Order of two Bloch levels at M in a tetragonal lattice with space group P4̄2c

A particle in the infinite continuum has H = −∇² + V, with

V = −0.2 C₁ + 0.3 C₂ + 0.1 C₃ − 0.3 C₄
C₁ = cos x sin z − cos y sin z
C₂ = cos x cos y
C₃ = cos x cos 2z + cos y cos 2z
C₄ = sin x sin y sin 2z

The coordinates are the phases bᵢ·r of the cell's reciprocal basis, so ∇² = ∂x² + ∂y² + 0.25∂z², with energies in units of ħ²b₁²/2m. Reciprocal vectors G = (h, j, l) have integer entries, and |G|² = h² + j² + 0.25l².

At Bloch vector k = (1/2, 1/2, 0), sector A is even under (x, y, z) → (−y, −x, z + π) and (−x, y, −z + π). Sector B is even under (y, x, z + π), and odd under (−y, −x, z + π). Bound their lowest levels, E_A and E_B, and Δ = E_B − E_A.

Bounds are rounded outwards (lower ones down, upper ones up), and each term in a sum's upper bound is rounded up. Percentages, and bounds on Δ for this V, come from the printed numbers.

Term by term V ≥ −(0.2×2 + 0.3×1 + 0.1×2 + 0.3×1) = −1.2, and subdividing the cell proves V ≥ v = −0.701.

Sector A has symmetrized waves of kinetic energy 0.5, 1.5, 1.5, …, of which nine are needed.

function | kinetic energy t | mean square
f₁ = cos(x/2) cos(y/2) | 0.5 | 1/4
f₂ = cos(x/2) cos(y/2) cos 2z | 1.5 | 1/8
f₃ = sin(x/2) sin(y/2) sin 2z | 1.5 | 1/8
f₄ = cos(3x/2) cos(y/2) + cos(x/2) cos(3y/2) | 2.5 | 1/2
f₅ = cos(3x/2) cos(y/2) sin z − cos(x/2) cos(3y/2) sin z | 2.75 | 1/4
f₆ = cos(3x/2) cos(y/2) cos 2z + cos(x/2) cos(3y/2) cos 2z | 3.5 | 1/4
f₇ = sin(3x/2) sin(y/2) sin 2z + sin(x/2) sin(3y/2) sin 2z | 3.5 | 1/4
f₈ = cos(3x/2) cos(3y/2) | 4.5 | 1/4
f₉ = sin(3x/2) sin(3y/2) sin 2z | 5.5 | 1/8

C₁f₁ = (1/2) f₅
C₂f₁ = (1/4) f₁ + (1/4) f₄ + (1/4) f₈
C₃f₁ = f₂ + (1/2) f₆
C₄f₁ = (1/4) f₃ + (1/4) f₇ + (1/4) f₉
Vf₁ = 0.075 f₁ + 0.1 f₂ − 0.075 f₃ + 0.075 f₄ − 0.1 f₅ + 0.05 f₆ − 0.075 f₇ + 0.075 f₈ − 0.075 f₉

So f₁ has energy θ = 0.5 + 0.075 = 0.575, and squared couplings (after normalization) w₂ = 0.1²/2 = 0.005, w₃ = 0.075²/2 = 0.0028125, w₄ = 0.075²×2 = 0.01125, w₅ = 0.1² = 0.01, w₆ = 0.05² = 0.0025, w₇ = 0.075² = 0.005625, w₈ = 0.075² = 0.005625 and w₉ = 0.075²/2 = 0.0028125. W = V − v is nonnegative with mean 0.776 in f₁, so Cauchy–Schwarz gives W ≥ |Wf₁⟩⟨Wf₁|/⟨f₁, Wf₁⟩ (Aronszajn). This rank-one term lifts the lowest level of −∇² + v from −0.201 to at least E, for any E between that and the next level, 0.799, at which Σ w/(t + v − E) ≤ 0.776²/(E + 0.201) − 0.776. At E = 0.527 the left side is 0.0078125/0.272 + 0.01125/1.272 + 0.01/1.522 + 0.008125/2.272 + 0.005625/3.272 + 0.0028125/4.272 ≤ 0.0288 + 0.0089 + 0.0066 + 0.0036 + 0.0018 + 0.0007 = 0.0504 and the right is at least 0.0511, so E_A ≥ 0.527. V averages 0.075 in f₄, so f₁ + u f₄ has energy (0.575 + 0.3 u + 5.15 u²)/(1 + 2 u²), and u = −0.037 gives E_A ≤ 0.570.

Sector B starts at t = 0.5, 0.75, 0.75, …, of which nine are needed.

function | t | mean square
g₁ = sin(x/2 + y/2) | 0.5 | 1/2
g₂ = sin(x/2 − y/2) sin z | 0.75 | 1/4
g₃ = sin(x/2 + y/2) sin 2z | 1.5 | 1/4
g₄ = sin(3x/2 − y/2) − sin(x/2 − 3y/2) | 2.5 | 1
g₅ = sin(3x/2 + y/2) sin z − sin(x/2 + 3y/2) sin z | 2.75 | 1/2
g₆ = sin(3x/2 + y/2) cos 2z + sin(x/2 + 3y/2) cos 2z | 3.5 | 1/2
g₇ = sin(3x/2 − y/2) sin 2z − sin(x/2 − 3y/2) sin 2z | 3.5 | 1/2
g₈ = sin(3x/2 + 3y/2) | 4.5 | 1/2
g₉ = sin(3x/2 + 3y/2) sin 2z | 5.5 | 1/4

C₁g₁ = −g₂ + (1/2) g₅
C₂g₁ = −(1/4) g₁ + (1/4) g₄ + (1/4) g₈
C₃g₁ = (1/2) g₆
C₄g₁ = (1/4) g₃ + (1/4) g₇ − (1/4) g₉
Vg₁ = −0.075 g₁ + 0.2 g₂ − 0.075 g₃ + 0.075 g₄ − 0.1 g₅ + 0.05 g₆ − 0.075 g₇ + 0.075 g₈ + 0.075 g₉

Here θ = 0.5 − 0.075 = 0.425, and w₂ = 0.2²/2 = 0.02, w₃ = 0.075²/2 = 0.0028125, w₄ = 0.075²×2 = 0.01125, w₅ = 0.1² = 0.01, w₆ = 0.05² = 0.0025, w₇ = 0.075² = 0.005625, w₈ = 0.075² = 0.005625 and w₉ = 0.075²/2 = 0.0028125. Now W has mean 0.626, and E = 0.02 lies between −0.201 and 0.049. The sum is 0.02/0.029 + 0.0028125/0.779 + 0.01125/1.779 + 0.01/2.029 + 0.008125/2.779 + 0.005625/3.779 + 0.0028125/4.779 ≤ 0.690 + 0.004 + 0.007 + 0.005 + 0.003 + 0.002 + 0.001 = 0.712, against 0.626²/0.221 − 0.626 ≥ 1.147, so E_B ≥ 0.02. V averages −0.075 in g₂, so g₁ + u g₂ has energy (0.425 + 0.2 u + 0.3375 u²)/(1 + 0.5 u²), and u = −0.64 gives E_B ≤ 0.37.

So far −0.55 ≤ Δ ≤ −0.157, which already puts B lower. Now let P project on a sector's n functions of least kinetic energy, listed above or not. Ritz's upper bound ignores the rest. Schur's lower bound keeps the couplings to them, but lowers V to −0.701 among them. Aronszajn's lowers W = V + 0.701 ≥ 0 to WP(PWP)⁻¹PW, and also bounds the second level, which Temple's inequality needs.

sector | n | Ritz (upper) | Schur | Aronszajn | Temple | (upper − best lower)/splitting | time
A | 1 | 0.575 | 0.525 | 0.527 | 0.371 | 22% | 6 ms
A | 3 | 0.568 | 0.545 | 0.545 | 0.527 | 11% | 4 ms
A | 8 | 0.5533 | 0.5508 | 0.5508 | 0.5446 | 1.2% | 4 ms
A | 18 | 0.551256 | 0.551227 | 0.551227 | 0.551053 | 0.013% | 6 ms
A | 41 | 0.55123058 | 0.55122973 | 0.55122973 | 0.55122074 | 0.00039% | 9 ms
B | 1 | 0.43 | −0.01 | 0.02 | no bound | 189% | 4 ms
B | 3 | 0.361 | 0.322 | 0.326 | 0.115 | 16% | 5 ms
B | 7 | 0.349 | 0.330 | 0.331 | 0.213 | 8.3% | 6 ms
B | 17 | 0.3372 | 0.3340 | 0.3341 | 0.2979 | 1.4% | 7 ms
B | 42 | 0.334568 | 0.334536 | 0.334537 | 0.333765 | 0.014% | 12 ms
B | 101 | 0.33453951 | 0.33453918 | 0.33453919 | 0.33452590 | 0.00015% | 32 ms

Hence −0.21669139 ≤ Δ ≤ −0.21669022, and B is lower. Among all the levels at this k (uncertified), E_B is shared by bands 1 and 2.

First-order perturbation theory gives Δ = −0.15. Second order gives 0.575 − 0.0078125/1 − 0.01125/2 − 0.01/2.25 − 0.008125/3 − 0.005625/4 − 0.0028125/5 ≈ 0.55244 for A, which is provably too high, by about 0.56% of |Δ|. For B it gives 0.425 − 0.02/0.25 − 0.0028125/1 − 0.01125/2 − 0.01/2.25 − 0.008125/3 − 0.005625/4 − 0.0028125/5 ≈ 0.32744, which is provably too low, by about 3.3% of |Δ|.

By Hellmann–Feynman, ⟨C⟩ is a level's slope in that term's amplitude. The means in the converged states are uncertified, and the last column is proved.

term | mean in f₁ | in state A | in g₁ | in state B | Δ without the term
C₁ | 0 | 0.06 | 0 | 0.66 | [−0.145, −0.144]
C₂ | 1/4 | 0.20 | −1/4 | −0.32 | [−0.0603, −0.0602]
C₃ | 0 | −0.10 | 0 | −0.01 | [−0.222, −0.221]
C₄ | 0 | 0.04 | 0 | 0.03 | [−0.219, −0.218]